Five pairs in 10 levels with a shell gap, with repulsive pairing

A grain has 10 twofold levels at ε₁, …, ε₁₀ = 0, 1, 2, 3, 4, 7, 8, 9, 10, 11. With b_i† creating a pair in level i and n_i = b_i†b_i = 0 or 1, H = Σ 2ε_i n_i − Σ G_ij b_i†b_j, where G_ij = −0.5 for all i and j. Bound the lowest energy E of 10 electrons that are all paired (252 states).

After allowing for any numerical error, bounds are rounded outwards (lower ones down, upper ones up). Gaps come from the printed numbers.

The best single filling of five levels gives E ≤ 20 + 2.5 = 22.5. Second-order perturbation theory lowers that by 0.5²/6 + 0.5²/8 + 0.5²/8 + 0.5²/10 + … (25 terms) ≈ 0.492, to 22.008, which the bounds below show to be under E. ⟨H⟩ is linear in the positive matrix P_ij = ⟨b_i†b_j⟩ of trace 5, and a single pair's energies are ≥ 0.28, 2.33, 4.38, 6.43, …, so E ≥ 5·0.28 = 1.40. Yang's cap of 5·6/10 = 3 on P's eigenvalues gives E ≥ 3·0.28 + 2·2.33 ≥ 5.50.

Projected BCS gives E ≤ 22.1302 and diagonalization gives E ≤ 22.1260, a gain of 0.374 on the single filling, and gaps are shares of that. Minimizing ⟨H⟩ under more and more conditions that every state obeys (⪰ 0 marks a Gram matrix) gives lower bounds:
(1) P ⪰ 0, ⟨n_i⟩ ≤ 1 and Σ⟨n_i⟩ = 5 (55 moments, 20 ms): E ≥ 19.9999, gap 568%. This optimum has |P(3,4)| = 0.44, above √((1 − ⟨n₃⟩)(1 − ⟨n₄⟩)) = √((1 − 1.00)(1 − 1.00)), which (2) forbids.
(2) Holes, ⟨b_i b_j†⟩ ⪰ 0 (55 moments, 20 ms): E ≥ 22.1238, gap 0.59%.
(3) Positive density matrices for all 45 sets of two levels (100 moments, 80 ms): E ≥ 22.1238, no gain to these digits.
(4) ⟨n_i n_j⟩ ⪰ 0 and Σ_j ⟨n_i n_j⟩ = 5⟨n_i⟩ (100 moments, 90 ms): E ≥ 22.1241, gap 0.51%.
(5) The 20 matrices ⟨m b_i†b_j + (1 − m) b_j b_i†⟩ ⪰ 0, with m = n_k or 1 − n_k and i, j ≠ k (100 moments, 0.1 s): E ≥ 22.1241, no gain to these digits.
(6) Both halves of (5) separately, with Σ_(k≠i,j) ⟨n_k b_i†b_j⟩ = 4 P_ij for i ≠ j (460 moments, 0.3 s): E ≥ 22.1247, gap 0.35%.
At (5), dropping (2) gives 22.1062, (3) gives 22.1238 and (4) gives 22.1238.

Some of the moments at some of these optima (uncertified), beside the trial states':
optimum | (1) | (2) | (4) | projected BCS | diagonalization
⟨n₁⟩ | 1.00 | 1.00 | 1.00 | 1.00 | 1.00
⟨n₂⟩ | 1.00 | 1.00 | 1.00 | 1.00 | 1.00
⟨n₃⟩ | 1.00 | 1.00 | 1.00 | 1.00 | 1.00
⟨n₄⟩ | 1.00 | 0.99 | 0.99 | 0.99 | 0.99
⟨n₅⟩ | 1.00 | 0.99 | 0.99 | 0.99 | 0.99
⟨n₆⟩ | 0.00 | 0.01 | 0.01 | 0.01 | 0.01
⟨n₇⟩ | 0.00 | 0.01 | 0.01 | 0.01 | 0.01
⟨n₈⟩ | 0.00 | 0.004 | 0.004 | 0.004 | 0.004
⟨n₉⟩ | 0.00 | 0.003 | 0.003 | 0.003 | 0.003
⟨n₁₀⟩ | 0.00 | 0.003 | 0.003 | 0.003 | 0.003
P(5,1) | −0.26 | 0.005 | 0.005 | 0.005 | 0.005
P(5,4) | −0.24 | 0.01 | 0.01 | 0.01 | 0.01
P(5,6) | 0.00 | −0.06 | −0.06 | −0.05 | −0.06
P(5,7) | 0.00 | −0.05 | −0.05 | −0.04 | −0.05
P(5,10) | 0.00 | −0.03 | −0.03 | −0.03 | −0.03
P's top eigenvalue | 1.47 | 1.04 | 1.04 | 1.04 | 1.04

So E is 22.1247 to 22.1260, with the lower bound from step (6), whose own certificate isn't printed. Other sectors are bounded by separate runs of step (6) and of the trial states. With levels 5 and 6 blocked by single electrons (energy 4 + 7) and four pairs in the rest, the total is 24.7815 to 24.7820. Breaking that pair changes the energy by 2.6555 to 2.6573, against 3 without interaction. With levels 4 and 6 blocked by single electrons (energy 3 + 7) and four pairs in the rest, the total is 25.7710 to 25.7716. Breaking that pair changes the energy by 3.6450 to 3.6469, against 4 without interaction.